Low levels of a potential that changes its power, bounded by tangent power laws

In the continuum in three dimensions, H = −∇² + V(r) (ħ = 1, mass ½), with V(r) = 0.5(1 + r²)^(1/4). A level (n,ℓ) has n radial nodes and angular momentum ℓ. Bound (0,0), (0,1), (0,2), (1,1), (2,0), (1,2), (2,1), (1,3) and (3,0), with errors relative to each level's kinetic energy.

Bounds are rounded outwards (lower ones down, upper ones up). Errors and gaps come from the printed numbers.

Here V′ = 0.25r/(1 + r²)^(3/4) is positive, and V″ = −0.125(r² − 2)/(1 + r²)^(7/4). If V is a convex function of h(r), each tangent c + a h lies below V and bounds every level from below, by min–max. Concavity gives upper bounds. Any contact radius t is valid. The tables round the best t, and give the tangent's a and c, the level in the potential a h, and the bound that results. Errors are measured from the middle of the node count's intervals, in the last table.

For h = −1/r, rV″ + 2V′ = 0.375r(2 + r²)/(1 + r²)^(7/4) is positive, so V is convex in h. Then a = 0.25t³/(1 + t²)^(3/4) and c = 0.25(2 + 3t²)/(1 + t²)^(3/4). The Coulomb levels give E ≥ c − 0.25a²/N², with N = n + ℓ + 1. This is best where t³V′ = 0.25t⁴/(1 + t²)^(3/4) equals 2N².
level | N | t | a | c | level of a h | lower | error
(0,0) | 1 | 2.4 | 0.8244 | 1.1497 | −0.1699 | 0.979 | 55%
(0,1) | 2 | 4.1 | 1.9874 | 1.5119 | −0.2469 | 1.265 | 28%
(0,2) | 3 | 5.6 | 3.236 | 1.7704 | −0.2909 | 1.479 | 19%
(1,1) | 3 | 5.6 | 3.236 | 1.7704 | −0.2909 | 1.479 | 53%
(2,0) | 3 | 5.6 | 3.236 | 1.7704 | −0.2909 | 1.479 | 83%
(1,2) | 4 | 7 | 4.5604 | 1.9811 | −0.3250 | 1.656 | 41%
(2,1) | 4 | 7 | 4.5604 | 1.9811 | −0.3250 | 1.656 | 64%
(1,3) | 5 | 8.4 | 6.0225 | 2.1712 | −0.3627 | 1.808 | 33%
(3,0) | 4 | 7 | 4.5604 | 1.9811 | −0.3250 | 1.656 | 86%

For h = r², rV″ − V′ = −0.375r³/(1 + r²)^(7/4) is negative, so V is concave in h. Then a = 0.125/(1 + t²)^(3/4) and c = 0.125(4 + 3t²)/(1 + t²)^(3/4). The oscillator gives E ≤ c + M√a, with M = 4n + 2ℓ + 3. This is best where t³V′ = 0.25t⁴/(1 + t²)^(3/4) equals 0.5M².
level | M | t | a | c | level of a h | upper | error
(0,0) | 3 | 3.3 | 0.019522 | 0.7159 | 0.4192 | 1.136 | 26%
(0,1) | 5 | 4.8 | 0.011514 | 0.8419 | 0.5365 | 1.379 | 16%
(0,2) | 7 | 6.3 | 0.007759 | 0.9549 | 0.6166 | 1.572 | 12%
(1,1) | 9 | 7.7 | 0.005777 | 1.0507 | 0.6841 | 1.735 | 26%
(2,0) | 11 | 9 | 0.0045872 | 1.13304 | 0.74502 | 1.879 | 33%
(1,2) | 11 | 9 | 0.0045872 | 1.13304 | 0.74502 | 1.879 | 22%
(2,1) | 13 | 10.3 | 0.003755 | 1.2101 | 0.7966 | 2.007 | 30%
(1,3) | 13 | 10.3 | 0.003755 | 1.2101 | 0.7966 | 2.007 | 19%
(3,0) | 15 | 11.5 | 0.003187 | 1.2773 | 0.8468 | 2.125 | 34%

For h = √r, rV″ + V′/2 = 0.375r/(1 + r²)^(7/4) is positive, so V is convex in h. Then a = 0.5t^(3/2)/(1 + t²)^(3/4) and c = 0.5/(1 + t²)^(3/4). By scaling, E ≥ c + ε a^(4/5), where ε is a node-count bound for −∇² + √r.
level | ε | t | a | c | level of a h | lower | error
(0,0) | 1.8333 | 2.9 | 0.45959 | 0.09306 | 0.98431 | 1.0773 | 4.7%
(0,1) | 2.3004 | 4.5 | 0.482247 | 0.05052 | 1.28357 | 1.3340 | 1.2%
(0,2) | 2.6575 | 6 | 0.489830 | 0.03333 | 1.50145 | 1.5347 | 0.49%
(1,1) | 2.8543 | 6.9 | 0.492266 | 0.02716 | 1.61905 | 1.6462 | 1.3%
(2,0) | 3.0511 | 7.9 | 0.494074 | 0.02225 | 1.73576 | 1.7580 | 2.2%
(1,2) | 3.1203 | 8.3 | 0.4946248 | 0.020685 | 1.776712 | 1.7973 | 0.68%
(2,1) | 3.2858 | 9.2 | 0.495615 | 0.01776 | 1.87394 | 1.8917 | 1.1%
(1,3) | 3.3575 | 9.6 | 0.495969 | 0.01667 | 1.91593 | 1.9326 | 0.39%
(3,0) | 3.4521 | 10.1 | 0.496355 | 0.01546 | 1.97114 | 1.9866 | 1.7%

A validated node count gives the true levels. They are shown with the gap between the best bounds above, the uncertified kinetic energy and mean radius, and the local power 1 + rV″/V′ there:
level | E between | envelope gap | ⟨T⟩ | ⟨r⟩ | power
(0,0) | 1.08634 and 1.08635 | 30% | 0.194 | 3.12 | 0.64
(0,1) | 1.33710 and 1.33711 | 18% | 0.255 | 4.70 | 0.56
(0,2) | 1.53616 and 1.53617 | 12% | 0.300 | 6.16 | 0.54
(1,1) | 1.65039 and 1.65040 | 28% | 0.322 | 7.32 | 0.53
(2,0) | 1.76561 and 1.76562 | 35% | 0.344 | 8.49 | 0.52
(1,2) | 1.79970 and 1.79971 | 23% | 0.354 | 8.64 | 0.52
(2,1) | 1.89580 and 1.89581 | 31% | 0.373 | 9.74 | 0.52
(1,3) | 1.93407 and 1.93408 | 19% | 0.382 | 9.92 | 0.52
(3,0) | 1.99310 and 1.99311 | 35% | 0.392 | 10.8 | 0.51

Of the eight steps between these levels in order of energy, the envelopes prove (0,0) < (0,1), (0,1) < (0,2), (0,2) < (1,1), (1,1) < (2,0) and (1,2) < (2,1). Convexity in −1/r itself (Baumgartner–Grosse–Martin) puts (1,1) above (0,2), (2,0) above (1,1), (2,1) above (1,2) and (3,0) above (2,1), in fact by 0.11, 0.12, 0.096 and 0.097. Concavity in r² puts (2,0) below (1,2) and (2,1) below (1,3), in fact by 0.034 and 0.038.